Ising model on the centred rectangular lattice: how to share the energy among clusters

The infinite centred rectangular lattice consists of the integer points (x, y) with x + y even, with metric R² = x² + 2y². Each site has a spin σ = ±1, and H = Σ J σᵢσⱼ, counting each pair once, with couplings labelled by symmetry class.

class | R² | example | pairs per site
1 | 3 | (0,0) to (1,1) | 2
2 | 4 | (0,0) to (2,0) | 1
3 | 8 | (0,0) to (0,2) | 1

Bound the ground-state energy per site, E₀, for (J₁, J₂, J₃) = (4, 2, 1), (3, 3, 1) and (−4, 1, 3).

With spatial averages C = ⟨σᵢσⱼ⟩, the energy per site is E = 2J₁C₁ + J₂C₂ + J₃C₃. If a cluster's energy ε averages to E over its symmetry images, then E₀ ≥ min ε. Equal shares divide each coefficient by the number of such terms in the cluster. Optimized shares, from a linear program, move weight between terms that are congruent under the lattice's symmetries. Consistent marginals also allow differences of congruent products that are not in H, which average to zero too. Every bound is checked exactly on all states. The clusters need not be nested, and a site's letter also stands for its value.

sites | cluster | terms in C₁, C₂, C₃ | states up to symmetry
5 | a (0,0), b (2,0), c (1,1), d (0,2), e (2,2) | 4, 2, 2 | 14
6 | a (0,0), b (2,0), c (−1,1), d (3,1), e (0,2), f (2,2) | 4, 2, 2 | 24
8 | a (−2,0), b (0,0), c (2,0), d (−1,1), e (1,1), f (−2,2), g (0,2), k (2,2) | 8, 5, 3 | 84
9 | a (1,−1), b (0,0), c (2,0), d (−1,1), e (1,1), f (3,1), g (0,2), k (2,2), l (1,3) | 12, 4, 4 | 168
12 | a (0,−2), b (2,−2), c (−1,−1), d (1,−1), e (3,−1), f (0,0), g (2,0), k (−1,1), l (1,1), m (3,1), o (0,2), p (2,2) | 16, 7, 7 | 1104

The 5-site cluster can be checked by hand. The table below lists its states up to symmetry and a flip of all spins, with their sums of the terms in C₁, C₂, C₃, and their energies.
For (4, 2, 1), equal shares for (C₁, C₂, C₃) are (2, 1, 1/2), which gives ε₁ ≥ −5.
For (3, 3, 1), equal shares are (3/2, 3/2, 1/2), which gives ε₂ ≥ −4.
For (−4, 1, 3), equal shares are (−2, 1/2, 3/2), which gives ε₃ ≥ −4.

abcde | sums of its terms | 2ε₁ | 2ε₂ | 2ε₃
+++++ | 4, 2, 2 | 22 | 20 | −8
++++− | 2, 0, 0 | 8 | 6 | −8
+++−− | 0, 2, −2 | 2 | 4 | −4
++−++ | −4, 2, 2 | −10 | −4 | 24
++−+− | −2, 0, 0 | −8 | −6 | 8
+−++− | 0, −2, 2 | −2 | −4 | 4
+−+−+ | 0, −2, −2 | −6 | −8 | −8

For (4, 2, 1), take σ = −1 only where x ≡ 0 mod 2 (2-site cell). Its moments (C₁, C₂, C₃) are (−1, 1, 1), so E₀ ≤ −5. The table gives a lowest state of each cluster under equal shares, and its lower bounds. Gaps, in brackets, are relative to the ordering energy (a uniformly random configuration’s energy minus this one’s), 5. Optimized shares and consistent marginals gain nothing on these clusters.

sites | lowest state | equal
5 | ++−++ | −5
6 | +−−++− | −9 (80%)
8 | +++−−+++ | −5
9 | +−−+++−−+ | −5
12 | ++−−−++−−−++ | −5

So E₀ = −5.

For (3, 3, 1), take σ = −1 only where x − y ≡ 0 mod 4 (2-site cell). Its moments are (0, −1, −1), so E₀ ≤ −4. Gaps, in brackets, are relative to the ordering energy, 4. Optimized shares and consistent marginals gain nothing on these clusters.

sites | lowest state | equal
5 | +−+−+ | −4
6 | +−−++− | −8 (100%)
8 | +−++−−+− | −4
9 | ++−+−+−++ | −4
12 | +−+−+−+−+−+− | −4

So E₀ = −4.

For (−4, 1, 3), take σ = +1 everywhere. Its moments are (1, 1, 1), so E₀ ≤ −4. Gaps, in brackets, are relative to the ordering energy, 4. Consistent marginals gain nothing over optimized shares on these clusters. An entry “same” repeats the bound to its left.

sites | lowest state | equal | optimized
5 | +++++ | −4 | same
6 | +−+−+− | −6 (50%) | same
8 | +++++−+− | −24/5 (20%) | −4
9 | ++++−+−−− | −25/6 (4.2%) | −4
12 | ++++++−−−−−− | −32/7 (14%) | −4

So E₀ = −4. On 8 sites equal shares pick +++++−+−, which, averaged over the cluster's symmetries, gives ⟨bg⟩ = 1 but ⟨af⟩ = −1, although these are congruent.

The linear programs for the two largest clusters took 0.07 s on 9 sites and 0.5 s on 12 sites.